Effective mass along ∇z from the ground state's density, in a hexagonal lattice with space group P3̄

In the infinite continuum, H = −∇² + (∇²√ρ)/√ρ has ground state √ρ, where

ρ = 1 + 0.1 C₁ − 0.1 C₂
C₁ = cos(x + z) + cos(y − z) + cos(x − y − z)
C₂ = cos(2x − y + z) + cos(x − 2y − z) + cos(x + y − z)

The coordinates are the phases of the reciprocal basis vectors, in which ∇² = ∂x² + ∂x∂y + ∂y² + 1.5∂z². For small k along ∇z the lowest band is φ|k|². Bound φ = m/m*, which is also a mean-field condensate's superfluid fraction at this density.

Bounds are rounded outwards (lower ones down, upper ones up). Percentages come from the printed numbers.

For periodic u, the state √ρ exp(iκ(z + u)) has energy κ²J, where J = ⟨ρ|∇(z + u)|²⟩ is a mean over the cell. The best u is exact to order κ², so φ = min J/1.5. Subdividing the cell proves 0.48 ≤ ρ ≤ 1.52, so φ ≥ 0.48. By Cauchy–Schwarz, any conserved current also gives a lower bound. A uniform one gives φ ≥ 1/⟨1/ρ⟩ ≥ 0.96, and straight streamlines (Leggett) the mean of each line's harmonic mean, φ ≥ 0.96. At fixed z, ρ averages to 1, so no u(z) improves on φ ≤ 1.

Any u has a residual r = ∇·ρ∇(z + u), and correcting it would lower J by exactly ⟨r (−∇·ρ∇)⁻¹ r⟩. Replacing ρ there by its extremes puts the minimum between J − R/0.48 and J − R/1.52, where R = ⟨r (−∇²)⁻¹ r⟩. These twelve waves are needed, with −∇²f = tf:

wave | t | mean square
f₁ = sin(x + z) − sin(y − z) − sin(x − y − z) | 2.5 | 3/2
f₂ = sin(2x − y + z) − sin(x − 2y − z) − sin(x + y − z) | 4.5 | 3/2
f₃ = sin x − sin y − sin(x − y) | 1 | 3/2
f₄ = sin 2x − sin 2y − sin(2x − 2y) | 4 | 3/2
f₅ = sin(3x − 2y) − sin(2x + y) − sin(x − 3y) | 7 | 3/2
f₆ = sin(x + 2z) − sin(y − 2z) − sin(x − y − 2z) | 7 | 3/2
f₇ = sin(x − 2z) − sin(y + 2z) − sin(x − y + 2z) | 7 | 3/2
f₈ = sin(2x − y − 2z) − sin(x − 2y + 2z) − sin(x + y + 2z) | 9 | 3/2
f₉ = sin(2x + 2z) − sin(2y − 2z) − sin(2x − 2y − 2z) | 10 | 3/2
f₁₀ = sin(2x − 2z) − sin(2y + 2z) − sin(2x − 2y + 2z) | 10 | 3/2
f₁₁ = sin(3x − y + 2z) − sin(2x − 3y − 2z) − sin(x + 2y − 2z) | 13 | 3/2
f₁₂ = sin(4x − 2y + 2z) − sin(2x − 4y − 2z) − sin(2x + 2y − 2z) | 18 | 3/2

∇z·∇C₁ = −1.5 f₁ and ∇z·∇C₂ = −1.5 f₂. So u = 0 has r = −0.15 f₁ + 0.15 f₂ and R = 0.15²×(3/2)/2.5 + 0.15²×(3/2)/4.5 ≈ 0.02100, giving 0.970 ≤ φ ≤ 0.991. Next vary u in f₁ and f₂.

−∇·(C₁∇f₁) = −(7/2) f₇ + (5/2) f₉
−∇·(C₂∇f₁) = −(1/4) f₃ − (1/2) f₄ − (5/4) f₅ + (5/4) f₆ − 2 f₁₀ + (11/4) f₁₁
−∇·(C₁∇f₂) = −(3/4) f₃ + (3/2) f₄ + (9/4) f₅ + (9/4) f₆ − 3 f₁₀ + (15/4) f₁₁
−∇·(C₂∇f₂) = −(9/2) f₈ + (9/2) f₁₂

With coefficients c₁ and c₂, J = 1.5 + 0.45 c₁ − 0.45 c₂ + 3.75 c₁² + 6.75 c₂². Near its minimum, u = −0.06 f₁ + 0.033 f₂ has J ≈ 1.479001 and
r = 0.0015 f₂ + 0.003975 f₃ − 0.00195 f₄ + 0.000075 f₅ − 0.014925 f₆ − 0.021 f₇ − 0.01485 f₈ + 0.015 f₉ + 0.0219 f₁₀ − 0.028875 f₁₁ + 0.01485 f₁₂.
Then R ≈ 0.000425 (its largest parts being 23% from f₁₁, 22% from f₇ and 17% from f₁₀), so 0.98541 ≤ φ ≤ 0.98582. The best u has the symmetry of ∇z·∇ρ, and all such waves up to a cutoff give:

symmetrized waves in u | J/1.5 ≤ | φ ≥ | φ ≤ | width/(1 − φ) | time
8 with t ≤ 4.5 | 0.98599 | 0.98542 | 0.98581 | 2.7% | 1 ms
19 with t ≤ 8.5 | 0.98589 | 0.98551 | 0.98577 | 1.8% | 0.9 ms
42 with t ≤ 14.5 | 0.985718 | 0.985676 | 0.985705 | 0.20% | 5 ms
93 with t ≤ 26.5 | 0.9856970 | 0.9856954 | 0.9856965 | 0.0077% | 2 ms
206 with t ≤ 44.5 | 0.98569615 | 0.98569610 | 0.98569614 | 0.00028% | 9 ms

So 1.01451142 ≤ m*/m ≤ 1.01451148. Second order in ρ − 1 gives 1 − 0.02100/1.5, which is provably too high, by about 2.1% of 1 − φ. Along ∇x, φ lies in [0.9918, 0.9919], so that direction is lighter.

Changing the modulation gives:

ρ | second order | certified φ
1 + 0.05 C₁ − 0.05 C₂ | 0.9965 | [0.9964, 0.9965]
1 − 0.1 C₂ | 0.9950 | [0.9949, 0.9950]
1 + 0.1 C₁ | 0.9910 | [0.9909, 0.9910]